Ising model on the Cairo pentagonal lattice, with J₁, J₂, W and h

The infinite Cairo pentagonal lattice has sites (0,0), (4,4) of type A and (1,−3), (−3,−1), (3,1), (−1,3) of type B, repeated with periods (8,0) and (0,8), with metric R² = x² + y². Each site has a spin σ = ±1, and H = Σ J σᵢσⱼ + Σ W σᵢσⱼσₖ − Σ h σᵢ, counting each pair once, with couplings labelled by symmetry class. W acts on every image of the right triangle (0,0), (3,1), (−1,3) (4/3 per site).

class | R² | example | pairs per site
1 | 8 | (5,−1) to (3,1), B–B | 1/3
2 | 10 | (0,0) to (3,1), A–B | 4/3

Bound the ground-state energy per site, E₀, for (J₁, J₂, W, h) = (10, −3, −1, 1), (4, 3, −1, 1) and (10, 1, 4, 18).

With spatial averages M = ⟨σ⟩, C = ⟨σᵢσⱼ⟩ and T = ⟨σᵢσⱼσₖ⟩, the energy per site is E = (1/3)J₁C₁ + (4/3)J₂C₂ + (4/3)WT − (1/3)hM_A − (2/3)hM_B. An inequality that holds in every state of a small cluster can be averaged over all the cluster's symmetry images. That makes it a linear constraint on these moments in any configuration, periodic or not. Below, a, b, c, … are the values on a cluster's sites, in order, and brackets give the classes of their pairs. Each step adds a constraint that the last optimum violates, and minimizes E again. The steps were picked from a wider search, with the final certificate known.

For (10, −3, −1, 1), E = −(1/3)M_A − (2/3)M_B + (10/3)C₁ − 4C₂ − (4/3)T. Term by term, E ≥ −29/3 at the moments (M_A, M_B, C₁, C₂, T) = (1, 1, −1, 1, 1).
On the pair a (5,−1), b (3,1) [types BB; in class 1], L₁ = ⟨(1−a)(1−b)⟩ = 1 − 2M_B + C₁ ≥ 0. It was −2 at the last optimum; now linear programming gives E ≥ −9 at (1, 0, −1, 1, 1).
On (0,0), (3,1) [types AB; in class 2], L₂ = ⟨(1−a)(1+b)⟩ = 1 − M_A + M_B − C₂ ≥ 0. It was −1; now E ≥ −26/3 at (0, 0, −1, 1, 1).
On the right triangle a (0,0), b (3,1), c (−1,3) [types ABB; ac in class 2; abc in T], ⟨(1−a)(1+b)(1+c) + (1+a)(1+b)(1−c)⟩ = 2 + 2M_B − 2C₂ − 2T, so L₃ = 1 + M_B − C₂ − T ≥ 0. It was −1; now E ≥ −22/3 at (0, 0, −1, 1, 0).
On a (0,0), b (3,1), c (−1,3), d (1,5) [types ABBB], add these lines, whose means follow the arrows:
  −2a → −2M_A
  2(b + c) → 4M_B
  cd → C₁
  −2(ab + ac) → −4C₂
  bc − bd → 0, in a further class 3, with R² = 20
  −2abc → −2T
Over 2⁴ states the least sum is −3, so L₄ = 3 − 2M_A + 4M_B + C₁ − 4C₂ − 2T ≥ 0. It was −2; now E ≥ −7 at (−1, 0, −1, 1, 0).
On a (4,4), b (3,1), c (0,0), d (−1,3), e (1,5) [types ABABB; de in class 1; ab, bc, cd, ea in 2], one of a = b, b = c, c = d, d ≠ e, e = a must fail. Their failure rates obey 4(1 − C₂)/2 + (1 + C₁)/2 ≥ 1, or L₅ = 3 + C₁ − 4C₂ ≥ 0. It was −2; now E ≥ −35/6 at (−1/2, 0, −1, 1/2, 1/2).
The certificate is E + 35/6 = (7/6)L₁ + L₃ + (1/6)L₄ + (7/12)L₅ + (17/12)(1 + C₁), in which no term is negative. From above, a search of periodic cells suggests σ = +1 only at (1,−3), (−3,−1), (0,0), (3,1), (−1,3), with periods (8,8), (8,−8) (12-site cell). Per cell 4 of 4 and 4 of 16 pairs are antiparallel, which matches the optimum, so E₀ = −35/6.
Relative to the ordering energy (a uniformly random configuration’s energy minus this one’s), 35/6, the gap went 66%, 54%, 49%, 26%, 20%, 0, and dropping one constraint reopens it to 31% (L₁), 8.6% (L₃), 5.7% (L₄) or 20% (L₅). As M_B = −(1/2)L₁ + (1/2)(1 + C₁), any configuration within ε of E₀ has −(3/7)ε ≤ M_B ≤ (6/17)ε.

For (4, 3, −1, 1), E = −(1/3)M_A − (2/3)M_B + (4/3)C₁ + 4C₂ − (4/3)T. With L₁ to L₅, E ≥ −7 at (1, 0, −1, −1, 1).
On the sites of L₂, L₆ = ⟨(1−a)(1−b)⟩ = 1 − M_A − M_B + C₂ ≥ 0. It was −1; now E ≥ −20/3 at (0, 0, −1, −1, 1).
On the sites of L₃, ⟨(1−a)(1−b)(1−c) + (1+a)(1−b)(1+c)⟩ = 2 − 2M_B + 2C₂ − 2T, so L₇ = 1 − M_B + C₂ − T ≥ 0. It was −1; now E ≥ −73/12 at (3/4, −3/4, −1, −1, 3/4).
On the sites of L₁, L₈ = ⟨(1+a)(1+b)⟩ = 1 + 2M_B + C₁ ≥ 0. It was −3/2; now E ≥ −16/3 at (0, 0, −1, −1, 0).
On the sites of L₄, add:
  −2a → −2M_A
  −2(b + c) → −4M_B
  cd → C₁
  2(ab + ac) → 4C₂
  bc − bd → 0, in class 3
  −2abc → −2T
Over 2⁴ states the least sum is −3, so L₉ = 3 − 2M_A − 4M_B + C₁ + 4C₂ − 2T ≥ 0. It was −2; now E ≥ −5 at (−1, 0, −1, −1, 0).
On the sites of L₂, L₁₀ = ⟨(1+a)(1+b)⟩ = 1 + M_A + M_B + C₂ ≥ 0. It was −1; now E ≥ −4 at (0, 0, −1, −1, −1).
On (0,0), (3,1), (−1,3) [types ABB; ab in class 2; abc in T], ⟨(1−a)(1−b)(1+c) + (1+a)(1+b)(1+c)⟩ = 2 + 2M_B + 2C₂ + 2T, so L₁₁ = 1 + M_B + C₂ + T ≥ 0. It was −1; now E ≥ −47/12 at (−1/4, 0, −1, −3/4, −1/4).
On a (0,0), b (−1,3), c (1,5), d (4,4), e (3,1) [types ABBAB; bc in 1; ab, cd, de, ea in 2], one of a ≠ b, b ≠ c, c ≠ d, d ≠ e, e ≠ a must fail. Their failure rates obey 4(1 + C₂)/2 + (1 + C₁)/2 ≥ 1, or L₁₂ = 3 + C₁ + 4C₂ ≥ 0. It was −1; now E ≥ −23/6 at (−1/2, 0, −1, −1/2, 1/2).
The certificate is E + 23/6 = (1/2)L₈ + (2/3)L₉ + L₁₀ + (1/12)L₁₂ + (1/12)(1 + C₁). Take σ = +1 only at (1,−3), (5,−1), (−5,1), (−1,3), (4,4), with periods (8,8), (8,−8) (12-site cell). Per cell 4 of 4 and 12 of 16 pairs are antiparallel, which matches the optimum, so E₀ = −23/6.
Relative to the ordering energy, 23/6, the gap went 83%, 74%, 59%, 39%, 30%, 4.3%, 2.2%, 0, and dropping one constraint reopens it to 13% (L₈), 8.7% (L₉) or 2.2% (L₁₂). Dropping just L₁₀ costs nothing. For general couplings the multipliers are (−4W − h)/6 on L₈, −2W/3 on L₉, (−4W − h)/3 on L₁₀, (4J₂ + 12W + h)/12 on L₁₂ and (4J₁ − 4J₂ + 4W + h)/12 on (1 + C₁). Varying h alone, the proof holds for 0 ≤ h ≤ 4. Above 4 the structure is beaten by σ = −1 only at (5,−1), (0,0), (−5,1), (7,3), (1,5), with periods (8,8), (8,−8) (12-site cell), with moments (1/2, 0, −1, −1/2, −1/2).

For (10, 1, 4, 18), E = −6M_A − 12M_B + (10/3)C₁ + (4/3)C₂ + (16/3)T. With L₁ to L₁₂, E ≥ −56/3 at (1, 1, 1, 1, −1).
On the sites of L₃, ⟨(1−a)(1−b)(1+c) + (1+a)(1−b)(1−c)⟩ = 2 − 2M_B − 2C₂ + 2T, so L₁₃ = 1 − M_B − C₂ + T ≥ 0. It was −2; now E ≥ −44/3 at (1, 0, −1, 0, −1).
On the sites of L₄, add:
  −2a → −2M_A
  cd → C₁
  bd − bc → 0, in class 3
  2abc → 2T
Over 2⁴ states the least sum is −3, so L₁₄ = 3 − 2M_A + C₁ + 2T ≥ 0. It was −2; now E ≥ −116/9 at (1/3, 1/3, −1/3, −1/3, −1).
On a (4,−4), b (1,−3), c (5,−1), d (0,0), e (8,0), f (3,1), g (7,3), k (4,4) [types ABBAABBA], add:
  −2(a + d + e + k) → −8M_A
  −2(c + f) → −4M_B
  4cf → 4C₁
  ac + ce + df + fk → 4C₂
  ae + dk − (ad + ek) → 0, in a further class 5, with R² = 32
  3(abc + bdf + ceg + fgk) → 12T
Over 2⁸ states the least sum is −16, so L₁₅ = 4 − 2M_A − M_B + C₁ + C₂ + 3T ≥ 0. It was −2/3; now E ≥ −38/3 at (2/3, 1/3, −1/3, 0, −2/3).
On a (4,−4), b (1,−3), c (−3,−1), d (5,−1), e (0,0), f (3,1), g (−1,3), k (7,3), l (4,4), m (1,5) [types ABBBABBBAB], add:
  −(a + e) − 2l → −4M_A
  −(c + d + f + g + m) → −5M_B
  df + gm → 2C₁
  −be → −C₂
  dk − fm → 0, in class 3
  cf − km → 0, in a further class 6, with R² = 40
  2flm + abd + bce + bef + ceg + efg → 7T
Over 2¹⁰ states the least sum is −9, so L₁₆ = 9 − 4M_A − 5M_B + 2C₁ − C₂ + 7T ≥ 0. It was −2/3; now E ≥ −112/9 at (1, 1/3, −1/3, 1/3, −1/3).
The certificate is E + 112/9 = (20/9)L₁ + (34/9)L₆ + (19/9)L₁₃ + (4/9)L₁₄ + (1/3)L₁₆. Take σ = −1 only where y ≡ 1 mod 6 (18-site cell). Per cell 4 of 6 and 8 of 24 pairs are antiparallel, which matches the optimum, so E₀ = −112/9.
Relative to the ordering energy, 112/9, the gap went 50%, 18%, 3.6%, 1.8%, 0, and dropping one constraint reopens it to 18% (L₁), 12% (L₆), 13% (L₁₃) or 1.8% (L₁₆). Dropping just L₁₄ costs nothing. The simpler choice of σ = −1 only where x − y ≡ 0, 6, 10 mod 16 (12-site cell) has moments (0, 1/2, 0, −1/2, −1), so the certificate's nonzero term is L₁₄ = 1, and it lies (4/9)·1 = 4/9 above the lower bound.

The searches whose results were kept took 0.9 s.